Bottom of the lowest band, from local energies, in a hexagonal lattice with space group P3̄m1

A particle in the infinite continuum has H = −∇² + V, where

V = 0.1 C₁ − 0.05 C₂
C₁ = cos z
C₂ = cos(x + z) + cos(y − z) + cos(x − y − z)

The coordinates are the phases bᵢ·r of the cell's reciprocal basis, so ∇² = ∂x² + ∂x∂y + ∂y² + 0.25∂z², with energies in units of ħ²b₁²/2m. Reciprocal vectors G = (h, j, l) have integer entries, and |G|² = h² + hj + j² + 0.25l². Bound the least energy E₀, which is measured from V's mean.

Bounds are rounded outwards (lower ones down, upper ones up). Percentages come from the printed numbers.

Term by term V ≥ −(0.1×1 + 0.05×3) = −0.25, and subdividing the cell proves V ≥ v = −0.218. To improve on E₀ ≥ −0.218, write H = (∇ + ∇S)†·(∇ + ∇S) + ε, with S real and periodic. Here ε = V + ∇²S − |∇S|² is the local energy of exp(−S). The first term is nonnegative and annihilates exp(−S), so min ε ≤ E₀ ≤ max ε (Barta).

Build S from C₁ and C₂. Each symmetrized wave C below has −∇²C = tC, so its coefficient in ∇Cᵢ·∇Cⱼ is that in CᵢCⱼ times (tᵢ + tⱼ − t)/2.

wave | t | size at most
C₁ | 0.25 | 1
C₂ | 1.25 | 3
C₃ = cos x + cos y + cos(x − y) | 1 | 3
C₄ = cos 2z | 1 | 1
C₅ = cos(x + 2z) + cos(y − 2z) + cos(x − y − 2z) | 2 | 3
C₆ = cos(x − 2z) + cos(y + 2z) + cos(x − y + 2z) | 2 | 3
C₇ = cos(2x − y) + cos(x − 2y) + cos(x + y) | 3 | 3
C₈ = cos(2x + 2z) + cos(2y − 2z) + cos(2x − 2y − 2z) | 5 | 3

C₁² = 1/2 + (1/2) C₄, so |∇C₁|² = 1/8 − (1/8) C₄
C₁C₂ = (1/2) C₃ + (1/2) C₅, so ∇C₁·∇C₂ = (1/8) C₃ − (1/8) C₅
C₂² = 3/2 + C₆ + C₇ + (1/2) C₈, so |∇C₂|² = 15/8 + (1/4) C₆ − (1/4) C₇ − (5/8) C₈

For S = s₁C₁ + s₂C₂, ε has mean −0.125 s₁² − 1.875 s₂², and its terms include C₁ times 0.1 − 0.25 s₁ and C₂ times −0.05 − 1.25 s₂.

The coefficients 0.4 and −0.04 would make ∇²S cancel V. Tuned for a term-by-term estimate, S = 0.38 C₁ − 0.04 C₂ gives
ε = −0.02105 + 0.005 C₁ + 0.0038 C₃ + 0.01805 C₄ − 0.0038 C₅ − 0.0004 C₆ + 0.0004 C₇ + 0.001 C₈.
The waves add up to at most 0.05125 in size, so E₀ ≥ −0.0723.

Tuned for the true minimum, S = 0.31 C₁ − 0.038 C₂ gives
ε = −0.01472 + 0.0225 C₁ − 0.0025 C₂ + 0.002945 C₃ + 0.0120125 C₄ − 0.002945 C₅ − 0.000361 C₆ + 0.000361 C₇ + 0.0009025 C₈.
At (π, π/2, π/2), ε ≈ −0.0367, and subdivision proves −0.0417 ≤ ε ≤ 0.028 everywhere.

Since min ε is concave in S, it can be maximized numerically, and then proved by subdivision. The listed waves join S in order of their terms' sizes in the last ε above. The shortfall is measured from the upper end of −0.0218010 ≤ E₀ ≤ −0.0218009, which Ritz's method and a Schur complement give in 796 fully symmetric functions (the ground state is positive, so it has that symmetry).

waves in S | rounded coefficients of C₁, C₂ | E₀ ≥ | relative shortfall | time
C₁ and C₂ | 0.30, −0.038 | −0.0412 | 89% | 46 ms
+ C₃, C₄ | 0.34, −0.038 | −0.0314 | 44% | 84 ms
+ C₅, C₆, C₇, C₈ | 0.37, −0.040 | −0.0246 | 13% | 1.3 s
+ 8 more from the previous row's ε | 0.38, −0.040 | −0.02232 | 2.4% | 3.1 s
+ 16 more from the previous row's ε | 0.39, −0.040 | −0.021818 | 0.078% | 1.0 s

Second-order perturbation theory gives −0.1²×(1/2)/0.25 − 0.05²×(3/2)/1.25 ≈ −0.02300, which is provably too low, by about 5.5% of |E₀|.

Scale V by λ, and compare the first row's bound and relative shortfall with those of the Schur complement on the 6 functions of least t, which lowers λV among the rest to a floor proved afresh for each λ. Barta's bounds use the unrounded coefficients.

λ | E₀ at most | floor of λV | rounded coefficients in S | Barta | Schur
0.25 | −0.001432211 | −0.0545 | 0.095, −0.0099 | −0.00336 (135%) | −0.001432224 (0.00091%)
1 | −0.0218009 | −0.218 | 0.30, −0.038 | −0.0412 (89%) | −0.021813 (0.056%)
4 | −0.2432 | −0.872 | 0.69, −0.13 | −0.330 (36%) | −0.2482 (2.1%)
16 | −1.75 | −3.49 | 1.4, −0.38 | −2.01 (15%) | −2.42 (38%)

Barta's bound is the higher only at λ = 16.